Bazley's bounds for two charged anyons with statistics parameter 3/4 in a trap

Two anyons in a plane gain the phase exp(iπα), α = 3/4, on exchange, and their wavefunction vanishes at contact. They have H = ½(p₁² + p₂² + r₁² + r₂²) + V in oscillator units, with V = 0.5/r at distance r. E is the second level with relative angular momentum α and an unexcited centre of mass.

Bounds are rounded outwards (lower ones down, upper ones up). Gaps and other percentages come from the printed numbers.

Write the state as f(r) times the free r^(3/4) exp(−r²/4). On f, H = 11/4 + K + V, and means ⟨…⟩ have the weight r^(5/2) exp(−r²/2). Here Krᵏ = k rᵏ − k(k + 3/2) rᵏ⁻², so Kr² = −7 + 2r². ⟨Krᵏ⟩ = 0 and ⟨r⟩ = μ = √2 Γ(9/4)/Γ(7/4) ≈ 1.743416 give ⟨r⁻¹⟩ = (2/5)μ, ⟨r²⟩ = 7/2, ⟨r³⟩ = (9/2)μ, ⟨r⁴⟩ = 77/4 and ⟨r⁵⟩ = (117/4)μ.

K has eigenfunctions f₀ = 1 and f₁ = 1 − (2/7)r², at 0 and 2, and ⟨f₁²⟩ = ⟨1 − (4/7)r² + (4/49)r⁴⟩ = 1 − 2 + 11/7 = 4/7. If P projects on the first n, Schwarz's inequality gives Bazley's V ≥ P(PV⁻¹P)⁻¹P. K plus this smaller operator is an n × n matrix with all other levels untouched, so its levels are lower bounds. V⁻¹ = r/0.5 needs
⟨f₀|r|f₀⟩ = ⟨r⟩ = μ
⟨f₀|r|f₁⟩ = ⟨r − (2/7)r³⟩ = μ − (9/7)μ = −(2/7)μ
⟨f₁|r|f₁⟩ = ⟨r − (4/7)r³ + (4/49)r⁵⟩ = μ − (18/7)μ + (117/49)μ = (40/49)μ.
Normalized, V⁻¹ ≈ [[3.487, −1.318], [−1.318, 4.981]], which is inverted before rounding.
For n = 2, inverting and adding K gives [[0.319, 0.084], [0.084, 2.223]], with second eigenvalue 1.271 + √(0.952² + 0.084²) ≈ 2.227 < 4, so E − 11/4 ≥ 2.226.

From above, ⟨1/r − (2/7)r⟩ = (2/5)μ − (2/7)μ = (4/35)μ and ⟨1/r − (4/7)r + (4/49)r³⟩ = (2/5)μ − (4/7)μ + (18/49)μ = (48/245)μ give the Ritz matrix [[0.349, 0.132], [0.132, 2.299]], with second eigenvalue 1.324 + √(0.975² + 0.132²) ≈ 2.308. Here are the bounds on E − 11/4, with gaps relative to V's shift of this level, about 0.293.
n | lower | upper | gap
2 | 2.226 | 2.308 | 28%
3 | 2.259 | 2.298 | 13%
4 | 2.271 | 2.296 | 8.5%
8 | 2.2850 | 2.2939 | 3.0%
16 | 2.2900 | 2.2936 | 1.2%
32 | 2.2920 | 2.2935 | 0.51%
The last step divides the gap by 1.2/0.51 ≈ 2.4 ≈ 2^1.3, and 98% of the rest is the lower bound's, measured from the middle of the final enclosure. Even functions miss the cusp f′(0)/f(0) = 1/5. Inner projections and Rayleigh–Ritz on 8 powers of r, odd ones included (30 ms), give 2.29346525654 ≤ E − 11/4 ≤ 2.29346525746. Altogether 5.04346525654 ≤ E ≤ 5.04346525746.